Positive operators on three qubits: is (A + B)² ≥ A²?

X, Y, Z are Pauli matrices, and a string is a product of them. Show that A and B are nonnegative, and decide whether (A + B)² ≥ A², as it would be for numbers.
  (a) A = 8 + 2Z₁X₂ + 3Y₁Y₂ − 3X₂Z₃; B = 9 + 4Z₂ + 4Z₁Z₂
  (b) A = 8 − 4Z₁X₂ − Y₁Y₂ + 3X₂Z₃; B = 7 − 4Z₂ + 2Z₁Z₂
  (c) A = 7 − 2Z₁X₂ + 4Y₁Y₂ − X₂Z₃; B = 5 − 3Z₂ + 2Z₁Z₂
  (d) A = 6 + Z₁X₂ + 4Y₁Y₂ + X₂Z₃; B = 7 + 3Z₂ − 4Z₁Z₂

Bounds are rounded outwards (lower ones down, upper ones up).

(a) A sum Σ aP of mutually anticommuting strings squares to Σ a², so it is at least −√(Σ a²). Splitting the terms into such groups,
  3Y₁Y₂ − 3X₂Z₃ ≥ −√(9 + 9) = −3√2
  2Z₁X₂ ≥ −2
and A ≥ 6 − 3√2 ≥ 1.75. Likewise
  4Z₂ + 4Z₁Z₂ ≥ −8 (term by term)
and B ≥ 1. If A and B commuted, that would settle it. But AB − BA = −16iZ₁Y₂ − 16iY₂ + 24iY₁X₂ + 24iY₂Z₃ + 24iZ₁Y₂Z₃.

Anticommuting pairs drop out of the symmetric product: AB + BA = 144 + 36Z₁X₂ − 24X₁X₂ + 54Y₁Y₂ − 54X₂Z₃ + 64Z₂ + 64Z₁Z₂, and B² = 113 + 32Z₁ + 72Z₂ + 72Z₁Z₂. The question is whether M = (A + B)² − A² = AB + BA + B² = 257 + 2H is nonnegative, where H = 18Z₁X₂ − 12X₁X₂ + 27Y₁Y₂ − 27X₂Z₃ + 68Z₂ + 68Z₁Z₂ + 16Z₁.

Take the state (unnormalized, with Z = 1 on ↑):
  |↑↑↓⟩ − 6|↑↓↓⟩ + |↓↑↓⟩ on sites 1, 2 and 3, with ⟨Z₁⟩ = 18/19, ⟨Z₂⟩ = −17/19, ⟨X₁X₂⟩ = ⟨Y₁Y₂⟩ = ⟨Z₁X₂⟩ = −6/19, ⟨Z₁Z₂⟩ = −18/19, ⟨X₂Z₃⟩ = 6/19
This gives ⟨H⟩ = 18·(−6/19) − 12·(−6/19) + 27·(−6/19) − 27·(6/19) + 68·(−17/19) + 68·(−18/19) + 16·(18/19) = −2452/19 ≤ −129.0526. Then ⟨M⟩ = 257 + 2·(−2452/19) = −21/19 ≤ −1.1052, so the inequality is false. M's least eigenvalue (uncertified) is about −1.834.

(b) Grouping the terms,
  −Y₁Y₂ + 3X₂Z₃ ≥ −√(1 + 9) = −√10
  −4Z₁X₂ ≥ −4
and A ≥ 4 − √10 ≥ 0.83. Likewise
  −4Z₂ + 2Z₁Z₂ ≥ −6 (term by term)
and B ≥ 1. But AB − BA = −32iZ₁Y₂ + 16iY₂ + 8iY₁X₂ + 24iY₂Z₃ − 12iZ₁Y₂Z₃.

Now AB + BA = 112 − 56Z₁X₂ + 4X₁X₂ − 14Y₁Y₂ + 42X₂Z₃ − 64Z₂ + 32Z₁Z₂, and B² = 69 − 16Z₁ − 56Z₂ + 28Z₁Z₂. The question is whether M = AB + BA + B² = 181 + 2H is nonnegative, where H = −28Z₁X₂ + 2X₁X₂ − 7Y₁Y₂ + 21X₂Z₃ − 60Z₂ + 30Z₁Z₂ − 8Z₁.

Take the state:
  4|↓↑↑⟩ − |↓↓↑⟩ on sites 1, 2 and 3, with ⟨Z₁⟩ = −1, ⟨Z₂⟩ = 15/17, ⟨X₁X₂⟩ = ⟨Y₁Y₂⟩ = 0, ⟨Z₁X₂⟩ = 8/17, ⟨Z₁Z₂⟩ = −15/17, ⟨X₂Z₃⟩ = −8/17
This gives ⟨H⟩ = −28·(8/17) + 21·(−8/17) − 60·(15/17) + 30·(−15/17) − 8·(−1) = −1606/17 ≤ −94.4705. Then ⟨M⟩ = 181 + 2·(−1606/17) = −135/17 ≤ −7.9411, so the inequality is false. M's least eigenvalue is about −8.576.

(c) Grouping the terms,
  4Y₁Y₂ − X₂Z₃ ≥ −√(16 + 1) = −√17
  −2Z₁X₂ ≥ −2
and A ≥ 5 − √17 ≥ 0.87. Likewise
  −3Z₂ + 2Z₁Z₂ ≥ −5 (term by term)
and B ≥ 0. But AB − BA = −12iZ₁Y₂ + 8iY₂ − 24iY₁X₂ − 6iY₂Z₃ + 4iZ₁Y₂Z₃.

Now AB + BA = 70 − 20Z₁X₂ − 16X₁X₂ + 40Y₁Y₂ − 10X₂Z₃ − 42Z₂ + 28Z₁Z₂, and B² = 38 − 12Z₁ − 30Z₂ + 20Z₁Z₂. The question is whether M = AB + BA + B² = 108 + 2H is nonnegative, where H = −10Z₁X₂ − 8X₁X₂ + 20Y₁Y₂ − 5X₂Z₃ − 36Z₂ + 24Z₁Z₂ − 6Z₁.

Take the state:
  |↑↑↓⟩ + |↑↓↓⟩ − 6|↓↑↓⟩ + |↓↓↓⟩ on sites 1, 2 and 3, with ⟨Z₁⟩ = ⟨Z₁Z₂⟩ = −35/39, ⟨Z₂⟩ = 35/39, ⟨X₁X₂⟩ = −10/39, ⟨Y₁Y₂⟩ = −14/39, ⟨Z₁X₂⟩ = 14/39, ⟨X₂Z₃⟩ = 10/39
This gives ⟨H⟩ = −10·(14/39) − 8·(−10/39) + 20·(−14/39) − 5·(10/39) − 36·(35/39) + 24·(−35/39) − 6·(−35/39) = −760/13 ≤ −58.4615. Then ⟨M⟩ = 108 + 2·(−760/13) = −116/13 ≤ −8.9230, so the inequality is false. M's least eigenvalue is about −9.163.

(d) Grouping the terms,
  4Y₁Y₂ + X₂Z₃ ≥ −√(16 + 1) = −√17
  Z₁X₂ ≥ −1
and A ≥ 5 − √17 ≥ 0.87. Likewise
  3Z₂ − 4Z₁Z₂ ≥ −7 (term by term)
and B ≥ 0. But AB − BA = −6iZ₁Y₂ + 8iY₂ + 24iY₁X₂ − 6iY₂Z₃ + 8iZ₁Y₂Z₃.

Now AB + BA = 84 + 14Z₁X₂ + 32X₁X₂ + 56Y₁Y₂ + 14X₂Z₃ + 36Z₂ − 48Z₁Z₂, and B² = 74 − 24Z₁ + 42Z₂ − 56Z₁Z₂. The question is whether M = AB + BA + B² = 158 + 2H is nonnegative, where H = 7Z₁X₂ + 16X₁X₂ + 28Y₁Y₂ + 7X₂Z₃ + 39Z₂ − 52Z₁Z₂ − 12Z₁.

Take the state:
  |↑↑↓⟩ + 5|↓↓↓⟩ on sites 1, 2 and 3, with ⟨Z₁⟩ = ⟨Z₂⟩ = −12/13, ⟨X₁X₂⟩ = 5/13, ⟨Y₁Y₂⟩ = −5/13, ⟨Z₁X₂⟩ = ⟨X₂Z₃⟩ = 0, ⟨Z₁Z₂⟩ = 1
This gives ⟨H⟩ = 16·(5/13) + 28·(−5/13) + 39·(−12/13) − 52 − 12·(−12/13) = −1060/13 ≤ −81.5384. Then ⟨M⟩ = 158 + 2·(−1060/13) = −66/13 ≤ −5.0769, so the inequality is false. M's least eigenvalue is about −7.402.